Ising sawtooth chain, with J₁, J₂, J₃, J₄, J₅ and h

Each cell of an infinite sawtooth chain has spins a and b, each ±1. A prime marks a spin of the previous cell, and a double prime one of the cell before that. The energy is the sum over cells of w = J₁aa′ + J₂(ab + ab′) + J₃aa″ + J₄bb″ + J₅(ba′ + ab″) − h(a + b). Bound the least energy per cell, E₀, over all sequences, for (J₁, J₂, J₃, J₄, J₅, h) = (−1, 2, 2, 3, 3, 6), (6, −4, 2, 5, −1, 5) and (2, 9, 8, −5, −6, 1).

Write a cell (a, b) as U = ++, X = +−, Y = −+ or D = −−. A sequence is a walk v → v′ on 16 states, the last two cells, and w(x) is the cost of appending x. For any function u, u(v′) − u(v) telescopes, so E₀ ≥ min [w + u(v′) − u(v)] over all steps. Any cycle's mean cost is an upper bound, and the best u reaches the minimum mean cycle.

For (−1, 2, 2, 3, 3, 6), no step is cheaper than appending U to DD, so E₀ ≥ 1 − 2 − 3 − 6 − 12 = −22. Howard's policy iteration chooses one step p from each state, at first the cheapest. It keeps the best cycle, reroutes the states that miss it, and solves u(v) = w − (cycle mean) + u(v′) along p. The next round takes the steps of least w + u(v′). The table gives each round's p, after rerouting, and its u.

v | w(U) | w(X) | w(Y) | w(D) | p₁ | u₁ | p₂ | u₂ | p₃ | u₃
UU | 2 | −2 | −2 | 2 | X | 0 | X | 0 | D | 0
UX | −2 | −6 | 2 | 6 | X | −6 | X | −6 | X | −36/7
UY | −2 | 6 | −10 | 6 | Y | −4 | Y | −4 | Y | −16/7
UD | −6 | 2 | −6 | 10 | U | −4 | Y | −12 | Y | −72/7
XU | −10 | −2 | −2 | 14 | U | −2 | U | −2 | U | −12/7
XX | −14 | −6 | 2 | 18 | U | −8 | U | −8 | U | −52/7
XY | −14 | 6 | −10 | 18 | U | −10 | U | −10 | U | −60/7
XD | −18 | 2 | −6 | 22 | U | −16 | U | −16 | U | −108/7
YU | −2 | −6 | 2 | 6 | X | −4 | X | −4 | X | −20/7
YX | −6 | −10 | 6 | 10 | X | −10 | X | −10 | X | −64/7
YY | −6 | 2 | −6 | 10 | U | −2 | U | −2 | U | −4/7
YD | −10 | −2 | −2 | 14 | U | −8 | U | −8 | U | −52/7
DU | −14 | −6 | 2 | 18 | U | −6 | U | −6 | U | −40/7
DX | −18 | −10 | 6 | 22 | U | −12 | U | −12 | U | −80/7
DY | −18 | 2 | −6 | 22 | U | −14 | U | −14 | U | −88/7
DD | −22 | −2 | −2 | 26 | U | −20 | U | −20 | U | −136/7

Gaps are relative to the full range of the energy per cell, from the minimum to the maximum mean cycle, 240/7.
Round 1: repeating (XXUU) gives E₀ ≤ −8. The worst step, UD → DY, gives E₀ ≥ −6 − 14 + 4 = −16, a gap of 23%.
Round 2: repeating (XXUU) gives E₀ ≤ −8. The worst step, UU → UD, gives E₀ ≥ 2 − 12 = −10, a gap of 5.8%.
Round 3: repeating (DYUXXUU) gives E₀ ≤ −58/7. Take u = u₃. Then no excess Δ = w + u(v′) − u(v) + 58/7 is negative:

v | u | Δ(U) | Δ(X) | Δ(Y) | Δ(D)
UU | 0 | 72/7 | 8/7 | 4 | 0
UX | −36/7 | 68/7 | 0 | 48/7 | 4
UY | −16/7 | 40/7 | 52/7 | 0 | 64/7
UD | −72/7 | 48/7 | 64/7 | 0 | 64/7
XU | −12/7 | 0 | 20/7 | 40/7 | 96/7
XX | −52/7 | 0 | 16/7 | 64/7 | 128/7
XY | −60/7 | 0 | 96/7 | 44/7 | 192/7
XD | −108/7 | 0 | 100/7 | 36/7 | 184/7
YU | −20/7 | 64/7 | 0 | 76/7 | 48/7
YX | −64/7 | 68/7 | 0 | 104/7 | 12
YY | −4/7 | 0 | 12/7 | 16/7 | 80/7
YD | −52/7 | 0 | 16/7 | 8/7 | 72/7
DU | −40/7 | 0 | 20/7 | 96/7 | 152/7
DX | −80/7 | 0 | 16/7 | 120/7 | 184/7
DY | −88/7 | 0 | 96/7 | 100/7 | 248/7
DD | −136/7 | 0 | 100/7 | 92/7 | 240/7

Δ vanishes along XX → XU → UU → UD → DY → YU → UX → XX, which repeats (UUDYUXX), so E₀ = (3J₁ + 2J₂ − J₃ − 5J₄ − 6J₅ − 4h)/7 = −58/7. No other cycle ties. A cheapest fault, …(UUDYUXX) UUXX (UUDYUXX)…, pays 8/7 on UU → UX. Now vary h ≥ 0 alone. As E₀ is concave, certificates at the crossings and limits (not shown) prove the whole table.

a ground state | E₀ | range
(UUDYUXD) | (−42 − 2h)/7 | 0 ≤ h ≤ 4
(UUDYUXX) | (−34 − 4h)/7 | 4 ≤ h ≤ 20/3
(UUXX) | −2 − h | 20/3 ≤ h ≤ 16
(U) | 14 − 2h | h ≥ 16

For (6, −4, 2, 5, −1, 5), no step is cheaper than appending U to DY, so E₀ ≥ −6 − 8 − 2 − 5 + 2 − 10 = −29.

v | w(U) | w(X) | w(Y) | w(D) | p₁ | u₁ | p₂ | u₂ | p₃ | u₃ | p₄ | u₄
UU | −7 | 3 | 5 | −1 | U | 0 | X | 0 | X | 0 | D | 0
UX | 1 | 11 | −3 | −9 | D | −24 | D | −27/2 | D | −27/2 | D | −51/4
UY | −17 | −11 | 19 | 9 | U | −14 | X | −10 | U | −21/2 | U | −37/4
UD | −9 | −3 | 11 | 1 | U | −14 | D | −15/2 | X | −23/2 | X | −39/4
XU | −15 | 15 | −7 | 7 | U | −8 | Y | −13/2 | Y | −7 | Y | −11/2
XX | −7 | 23 | −15 | −1 | Y | −30 | Y | −23 | Y | −23 | Y | −43/2
XY | −25 | 1 | 7 | 17 | U | −22 | U | −37/2 | U | −37/2 | U | −69/4
XD | −17 | 9 | −1 | 9 | U | −22 | U | −15 | U | −15 | U | −29/2
YU | −11 | −1 | 9 | 3 | U | −4 | X | −4 | X | −4 | X | −3
YX | −3 | 7 | 1 | −5 | D | −20 | D | −19/2 | D | −19/2 | D | −35/4
YY | −21 | −15 | 23 | 13 | U | −18 | X | −14 | U | −29/2 | U | −53/4
YD | −13 | −7 | 15 | 5 | U | −18 | U | −11 | X | −31/2 | X | −55/4
DU | −19 | 11 | −3 | 11 | U | −12 | U | −17/2 | U | −17/2 | U | −33/4
DX | −11 | 19 | −11 | 3 | U | −12 | Y | −19 | Y | −19 | Y | −35/2
DY | −29 | −3 | 11 | 21 | U | −26 | U | −45/2 | U | −45/2 | U | −85/4
DD | −21 | 5 | 3 | 13 | U | −26 | U | −19 | U | −19 | U | −37/2

Gaps are relative to the full range, 135/4.
Round 1: repeating (U) gives E₀ ≤ −7. A worst step, UU → UX, gives E₀ ≥ 3 − 24 = −21, a gap of 41%.
Round 2: repeating (XDUU) gives E₀ ≤ −21/2. The worst step, YD → DX, gives E₀ ≥ −7 − 19 + 11 = −15, a gap of 13%.
Round 3: repeating (XDUU) gives E₀ ≤ −21/2. The worst step, UU → UD, gives E₀ ≥ −1 − 23/2 = −25/2, a gap of 5.9%.
Round 4: repeating (DXYUXDUU) gives E₀ ≤ −43/4. Take u = u₄. Then no excess Δ = w + u(v′) − u(v) + 43/4 is negative:

v | u | Δ(U) | Δ(X) | Δ(Y) | Δ(D)
UU | 0 | 15/4 | 1 | 13/2 | 0
UX | −51/4 | 19 | 13 | 13/4 | 0
UY | −37/4 | 0 | 1/4 | 103/4 | 61/4
UD | −39/4 | 13/4 | 0 | 41/4 | 3
XU | −11/2 | 5/4 | 37/2 | 0 | 27/2
XX | −43/2 | 79/4 | 135/4 | 0 | 67/4
XY | −69/4 | 0 | 81/4 | 87/4 | 125/4
XD | −29/2 | 0 | 67/4 | 3 | 63/4
YU | −3 | 11/4 | 0 | 27/2 | 7
YX | −35/4 | 11 | 5 | 13/4 | 0
YY | −53/4 | 0 | 1/4 | 135/4 | 93/4
YD | −55/4 | 13/4 | 0 | 73/4 | 11
DU | −33/4 | 0 | 69/4 | 27/4 | 81/4
DX | −35/2 | 47/4 | 103/4 | 0 | 67/4
DY | −85/4 | 0 | 81/4 | 119/4 | 157/4
DD | −37/2 | 0 | 67/4 | 11 | 95/4

Δ vanishes along XD → DU → UU → UD → DX → XY → YU → UX → XD, which repeats (UUDXYUXD), so E₀ = (2J₂ − 2J₁ − 4J₄ − 2J₅ − h)/4 = −43/4. No other cycle ties. A cheapest fault, …(UUDXYUXD) UUXD (UUDXYUXD)…, pays 1 on UU → UX. Now vary J₂ alone.

a ground state | E₀ | range
(U) | 1 + 2J₂ | J₂ ≤ −15/2
(UUXD) | (2J₂ − 13)/2 | −15/2 ≤ J₂ ≤ −9/2
(UUDXYUXD) | (2J₂ − 35)/4 | −9/2 ≤ J₂ ≤ −7/6
(UUDXUYXXYUXD) | −28/3 | −7/6 ≤ J₂ ≤ −5/6
(UYXXYUDX) | (−39 − 2J₂)/4 | −5/6 ≤ J₂ ≤ 1/2
(UYX) | (−29 − 2J₂)/3 | 1/2 ≤ J₂ ≤ 7/2
(UYXX) | (−17 − 2J₂)/2 | 7/2 ≤ J₂ ≤ 31/2
(UYYXX) | (−27 − 6J₂)/5 | 31/2 ≤ J₂ ≤ 51/2
(X) | 15 − 2J₂ | J₂ ≥ 51/2

For (2, 9, 8, −5, −6, 1), no step is cheaper than appending Y to XU, so E₀ ≥ −2 − 18 − 8 + 5 − 12 = −35.

v | w(U) | w(X) | w(Y) | w(D) | p₁ | u₁ | p₂ | u₂
UU | 9 | 15 | −33 | 9 | Y | −19/2 | Y | −19/2
UX | −9 | −3 | −15 | 27 | Y | 13/2 | U | 3
UY | 17 | −1 | −17 | 1 | Y | 0 | Y | 0
UD | −1 | −19 | 1 | 19 | X | 31/2 | X | 27/2
XU | 31 | 17 | −35 | −13 | Y | −23/2 | Y | −23/2
XX | 13 | −1 | −17 | 5 | Y | 9/2 | Y | 9/2
XY | 39 | 1 | −19 | −21 | Y | −2 | Y | −2
XD | 21 | −17 | −1 | −3 | X | 35/2 | X | 31/2
YU | −7 | −1 | −17 | 25 | Y | 13/2 | Y | 13/2
YX | −25 | −19 | 1 | 43 | U | −13 | U | −13
YY | 1 | −17 | −1 | 17 | X | −13/2 | X | −13/2
YD | −17 | −35 | 17 | 35 | X | −1/2 | X | −5/2
DU | 15 | 1 | −19 | 3 | Y | 9/2 | Y | 9/2
DX | −3 | −17 | −1 | 21 | X | 11 | U | 9
DY | 23 | −15 | −3 | −5 | X | −9/2 | X | −9/2
DD | 5 | −33 | 15 | 13 | X | 3/2 | X | −1/2

Gaps are relative to the full range, 44.
Round 1: repeating (YXUY) gives E₀ ≤ −47/2. The worst step, UX → XU, gives E₀ ≥ −9 − 23/2 − 13/2 = −27, a gap of 8.0%.
Round 2: repeating (YXUY) gives E₀ ≤ −47/2. Take u = u₂. Then no excess Δ = w + u(v′) − u(v) + 47/2 is negative:

v | u | Δ(U) | Δ(X) | Δ(Y) | Δ(D)
UU | −19/2 | 65/2 | 51 | 0 | 111/2
UX | 3 | 0 | 22 | 7/2 | 63
UY | 0 | 47 | 19/2 | 0 | 22
UD | 27/2 | 27/2 | 0 | 13/2 | 57/2
XU | −23/2 | 113/2 | 55 | 0 | 71/2
XX | 9/2 | 41/2 | 45/2 | 0 | 79/2
XY | −2 | 71 | 27/2 | 0 | 2
XD | 31/2 | 67/2 | 0 | 5/2 | 9/2
YU | 13/2 | 1/2 | 19 | 0 | 111/2
YX | −13 | 0 | 22 | 71/2 | 95
YY | −13/2 | 75/2 | 0 | 45/2 | 89/2
YD | −5/2 | 27/2 | 0 | 77/2 | 121/2
DU | 9/2 | 49/2 | 23 | 0 | 71/2
DX | 9 | 0 | 2 | 23/2 | 51
DY | −9/2 | 115/2 | 0 | 37/2 | 41/2
DD | −1/2 | 67/2 | 0 | 69/2 | 73/2

Δ vanishes along YX → XU → UY → YY → YX, which repeats (UYYX), so E₀ = (2J₅ − 2J₂ − 2J₃ − h)/2 = −47/2. No other cycle ties. A cheapest fault, …(UYYX) UYX (UYYX)…, pays 19/2 on UY → YX. Now vary h ≥ 0 alone.

a ground state | E₀ | range
(UYYX) | (−46 − h)/2 | 0 ≤ h ≤ 20
(UUY) | (−19 − 4h)/3 | 20 ≤ h ≤ 26
(U) | 11 − 2h | h ≥ 26